Density-matrix conditions for a 12-site piece of the triangular lattice in the Hubbard model

The sites, with one orbital each, lie on a triangular grid:

     1
   2   3   4   5
 6   7       8   9  10
  11              12

The 18 nearest-neighbour bonds are 1–2–3–4–5, 6–7, 8–9–10, 1–3, 2–6, 2–7, 3–7, 4–8, 5–8, 5–9, 6–11, 7–11, 9–12 and 10–12. The Hamiltonian is H = −t Σ hᵢⱼ + U Σ nᵢ↑nᵢ↓, where hᵢⱼ = Σσ (c†ᵢσ cⱼσ + h.c.) hops along a bond. Here t = 1 and U = 2, so energies are in units of t.

We bound E₀, the lowest energy of this finite lattice model with 10 electrons and any spin, by minimizing ⟨H⟩ under conditions that every two-electron density matrix obeys. The dual solutions are verified in interval arithmetic.

Bounds are rounded outwards (lower ones down, upper ones up). Gaps, gains and their percentages come from the printed numbers.

The one-electron levels are −3.281, −2.824, −1.632, −1.200, 0.080, 0.589, 0.780, 1 (twice), 1.576, 1.780 and 2.131, so 10 free electrons close a shell below a gap of 0.509. The best determinant found, which breaks spin symmetry with |n↑ − n↓| up to 0.39, gives E₀ ≤ −13.490 and a Lanczos vector of spin 0 over 627,264 determinants gives E₀ ≤ −14.162, a correlation energy of 0.672.

Averaged over spin rotations and the four permutations of the sites that preserve H, the one- and two-electron density matrices have 2967 distinct entries, which fix ⟨H⟩ and are tied by ⟨Σnᵢ⟩ = 10 and ⟨c†c(Σnᵢ − 10)⟩ = 0. Condition D asks for ⟨A†A⟩ ≥ 0 for every combination A of products cc, which gives blocks of 78 singlet and 66 triplet pairs. Alone, it lets all 45 electron pairs take the ground state of two electrons with the one-body terms divided by 9. That energy is at least −0.6839 for a singlet and −0.6784 for a triplet, so E₀ ≥ 45×(−0.6839) = −30.7755. This puts 7.50 electrons in one orbital.

Q does the same for c†c†, and G for c†c less a constant, with 144 charge and 144 spin operators. T1 and T2 ask for ⟨A†A + AA†⟩ ≥ 0 with A made of ccc or of c†cc, in which three-electron terms cancel. Here their terms lie on at most two sites or on one of the 26 connected triples. Symmetry splits the blocks further.

conditions | largest block | seconds | E₀ ≥ | gap/correlation energy
DQ | 57 | 7.4 | −15.757 | 237%
DG | 102 | 12 | −14.429 | 40%
DQG | 102 | 16 | −14.371 | 31%
DQG + T1 | 131 | 22 | −14.325 | 24%
DQG + T2 terms within a bond | 102 | 20 | −14.367 | 31%
DQG + T2 terms on any two sites | 286 | 29 | −14.331 | 25%
DQG + T1 + T2 | 403 | 61 | −14.243 | 12%

The optima found violate the missing conditions by these lowest eigenvalues, for A with a unit vector of coefficients over distinct products of spin orbitals.

optimum | Q (singlet, triplet) | G (charge, spin) | T1 (spin ½, 3/2) | T2 (spin ½, 3/2)
D | −3.9, −3.9 | −17, −30 | −3.2, −1.9 | −14, −14
DQ | imposed | −0.26, −0.30 | −0.070, −0.026 | −0.34, −0.30
DG | −0.040, −0.0044 | imposed | −0.016, −0.0053 | −0.024, −0.010
DQG | imposed | imposed | −0.011, −0.0035 | −0.016, −0.011
DQG + T1 | imposed | imposed | imposed | −0.0092, −0.0083

A most violated T2 operator at the DQG optimum has 3%, 72% and 25% of its weight on one, two and three sites. Of the 0.128 that T1 and T2 gain together, T1 alone brings 36% and T2 within bonds 3%. Taking one block out of DQG lowers its unrounded bound by 0.295 for G's spin block, 0.059 for D's singlets, 0.055 for Q's singlets, 0.037 for G's charge block and 0.004 for D's triplets, and by under 0.001 for Q's triplets. Some of the uncertified optimal moments compare with the symmetry-averaged trial state's as follows.

moment | DQ | DQG | all five | trial state
⟨n₁⟩ | 0.878 | 0.885 | 0.889 | 0.888
⟨n₂⟩ | 0.867 | 0.855 | 0.859 | 0.868
⟨n₃⟩ | 0.956 | 0.976 | 0.986 | 0.998
⟨n₄⟩ | 0.949 | 0.977 | 0.989 | 1.001
⟨n₅⟩ | 0.754 | 0.742 | 0.743 | 0.744
⟨n₁↑n₁↓⟩ | 0.047 | 0.099 | 0.107 | 0.113
⟨n₂↑n₂↓⟩ | 0.048 | 0.107 | 0.120 | 0.132
⟨n₃↑n₃↓⟩ | 0.084 | 0.162 | 0.183 | 0.198
⟨n₄↑n₄↓⟩ | 0.077 | 0.149 | 0.169 | 0.185
⟨n₅↑n₅↓⟩ | 0.020 | 0.082 | 0.088 | 0.091
⟨h₁₂⟩ | 1.361 | 1.297 | 1.337 | 1.386
⟨h₁₃⟩ | 0.745 | 0.752 | 0.718 | 0.692
⟨h₂₃⟩ | 0.587 | 0.609 | 0.586 | 0.553
⟨h₂₆⟩ | 0.769 | 0.788 | 0.804 | 0.809
⟨h₂₇⟩ | 0.460 | 0.517 | 0.508 | 0.486
⟨S₁·S₂⟩ | −0.571 | −0.286 | −0.291 | −0.304
⟨S₁·S₃⟩ | −0.172 | −0.090 | −0.068 | −0.059
⟨S₂·S₃⟩ | −0.091 | −0.043 | −0.034 | −0.023
⟨S₂·S₆⟩ | −0.174 | −0.086 | −0.085 | −0.082
natural occupation 4 | 1.945 | 1.924 | 1.928 | 1.935
natural occupation 5 | 1.768 | 1.701 | 1.786 | 1.869
natural occupation 6 | 0.121 | 0.170 | 0.142 | 0.099
natural occupation 7 | 0.055 | 0.106 | 0.079 | 0.062

As the electron number N varies, the first three rungs give these lower bounds.

N | best determinant | trial spin | E₀ ≤ | DQ | DG | DQG | last gap/correlation energy
6 | −13.900 | 0 | −14.183 | −14.696 | −14.234 | −14.218 | 12%
7 | −14.683 | 1/2 | −15.015 | −15.765 | −15.106 | −15.077 | 19%
8 | −15.197 | 0 | −15.665 | −16.681 | −15.741 | −15.714 | 10%
9 | −14.466 | 1/2 | −14.995 | −16.424 | −15.247 | −15.190 | 37%
10 | −13.490 | 0 | −14.162 | −15.757 | −14.429 | −14.371 | 31%
11 | −12.142 | 1/2 | −12.751 | −14.563 | −13.217 | −13.093 | 56%
12 | −10.520 | 1 | −11.114 | −12.995 | −11.730 | −11.531 | 70%